16 electrons with spin and two valleys in a two-dimensional parabolic dot

N = 16 electrons with spin and two valleys have H = Σ½(pᵢ² + rᵢ²) + ΣV(rᵢⱼ) on ℝ², in oscillator units, with V = 2/r for each of 120 pair distances r. E is the ground-state energy.

Bounds are rounded outwards (lower ones down, upper ones up), and the constants in the Onsager bound in the safe direction. Gaps come from the printed numbers.

Filling shells gives 4 × 1 + 8 × 2 + 4 × 3 = 32 for V = 0, of which 31 is internal. Keeping fractions x of the internal kinetic energy and y of the trap leaves 31√(xy).

Tangent: convexity in r² gives 1/r ≥ 3/(2 × 3.35) − r²/(2 × 3.35³). Over 120 pairs that uses 16 × 2/3.35³ = 0.85117 of the trap, so E ≥ 1 + 31√0.14883 + 360/3.35, at least 120.42.

Pairs: give them 0.9 of the kinetic energy and 0.99 of the trap, as 1.8p²/16 + 0.99r²/32 + 2/r each. Its levels are certified to be at least 1.0432 if even and 1.0549 if odd, and the Young diagram [4⁴] allows the most even pairs, (120 + 0)/2 = 60. So E ≥ 1 + 31√(0.1 × 0.01) + 60 × 1.0432 + 60 × 1.0549 ≥ 127.86. Giving them everything, as Hall and Post do, yields 128.06, which is better.

Onsager: centre a countercharge 16 on the centre of mass, ρ = 0, with surface density ∝ √(4.4² − ρ²). In the plane its potential is at least 12π(1 − ρ²/38.72)/4.4, and its self-energy is 76.8π/4.4. Spreading each electron on a sphere of radius 4.4/√48 costs at most √48/4.4. As field energy is positive, ΣV + 0.88513 × ½Σρᵢ² ≥ 2 × (82.252 − 25.194) up to rounding, so E ≥ 1 + 31√0.11487 + 114.116, at least 125.62.

From above, average the C(12, 4) determinants of least quanta at internal frequency Ω. By relative quanta q, with 1/r in units of √(πΩ/2):
q | pairs | ⟨1/r⟩ | product
0 | 1629/44 | 1 | 37.0227
1 | 565/11 | 1/2 | 25.6818
2 | 423/22 | 1/2 | 9.6136
3 | 125/11 | 3/8 | 4.2614
4 | 45/44 | 3/8 | 0.3835
The sum is 76.9630, so the energy is 1 + 15.5(Ω + 1/Ω) + 192.9176√Ω, and Ω = 0.28 gives E ≤ 162.78.

Relative to the shift 162.78 − 32, the gaps are 32% for the tangent, 27% for pairs and 28% for Onsager, so 128.06 ≤ E ≤ 162.78.

For other N:
N | free | tangent point | tangent bound | radius | Onsager | Ω | upper
8 | 12 | 2.7 | 36.86 | 3.65 | 34.31 | 0.33 | 49.67
15 | 29 | 3.25 | 107.86 | 4.35 | 111.50 | 0.28 | 145.84
17 | 35 | 3.4 | 133.48 | 4.5 | 140.44 | 0.28 | 180.44
32 | 88 | 4.15 | 387.68 | 5.5 | 440.02 | 0.24 | 526.29